Temple and Schur bounds for Cr₃Gd as a centred triangle

Site 1 is Gd³⁺ (s = 7/2); sites 2, 3, 4 are Cr³⁺ (s = 3/2). H = Σ J Sᵢ·Sⱼ over 6 bonds (model values, cm⁻¹):
J = 10 on 3–4
J = 9 on 2–4
J = 8 on 2–3
J = 1 on 1–2, 1–3, 1–4
Bound E(S), the lowest energy of total spin S, and find the ground state's spin.

Bounds are rounded outwards (lower ones down, upper ones up), and the terms of Schur's sum are rounded up. Errors and differences come from the printed numbers.

With S(…) summing spins, H is H₀ = 8 S₂·S₃ + 9 S(2,3)·S₄ + S₁·S(2,3,4) plus V = S₃·S₄. If S(2,3) and S(2,3,4) have spins a and b, H₀ has Kambe's levels ε = −0.5 a(a+1) + 4 b(b+1) + 0.5 S(S+1) − 54.75. Also S₃·S₄ ≥ −(3/2)×(3/2 + 1) = −3.75.

By Weyl, a sector's nth level is at least its nth ε − 3.75; ρ is this bound for n = 2. Its first Kambe state has ⟨H⟩ = η ≥ E, where each bond of V adds J × projection factors × the dot product of the groups it joins. V's squared elements w to other states follow from 6j symbols, and only nonzero ones are listed. Temple gives E ≥ η − Σw/(ρ − η) if η < ρ. The Schur complement gives E ≥ L if L < ρ and Σ w/(ε − 3.75 − L) ≤ η − L.

S = 3, 12 multiplets: (a, b) = (2, 1/2) at ε = −48.75, (1, 1/2) at −46.75, (3, 3/2) at −39.75, (2, 3/2) at −36.75, …
  η = −48.75 + 1×(1/2)×(−9/2) = −51, and ρ = −50.5.
  To (1, 1/2) at −46.75: w = 3/4 = 0.75
  Temple: E ≥ −51 − 0.75/0.5 ≥ −52.500.
  Schur: L = −51.652 works, as 0.75/1.152 ≤ 0.6511 ≤ 0.652.

S = 4, 12 multiplets: (a, b) = (2, 1/2) at ε = −44.75, (1, 1/2) at −42.75, (3, 3/2) at −35.75, (2, 3/2) at −32.75, …
  η = −44.75 + 1×(1/2)×(−9/2) = −47, and ρ = −46.5.
  To (1, 1/2) at −42.75: w = 3/4 = 0.75
  Temple: E ≥ −47 − 0.75/0.5 ≥ −48.500.
  Schur: L = −47.652 works, as 0.75/1.152 ≤ 0.6511 ≤ 0.652.

Diagonalization certifies −51.232051 ≤ E(3) ≤ −51.232050. Errors from that upper end, relative to η − E ≈ −51 + 51.23205 = 0.23205, with Schur and Ritz keeping the lowest Kambe states exactly:
  Weyl: ≥ −52.5 (546%)
  Temple: ≥ −52.500 (546%)
  1 state: ≥ −51.652 (181%), ≤ −51 (100%)
  2 states: ≥ −51.232051 (<0.01%), ≤ −51.232050 (<0.01%)
Second-order perturbation theory, −51 − 0.75/2 ≈ −51.375, is too low by 62% of η − E.

For other spins Weyl gives E(2) ≥ −46.5 from (3, 3/2), E(5) ≥ −34.5 from (3, 3/2), E(1) ≥ −28.5 from (3, 5/2), and no less for the rest. So S = 3 is lowest, by between −47.652 + 51.23205 = 3.58005 and −47 + 51.232051 = 4.232051 cm⁻¹.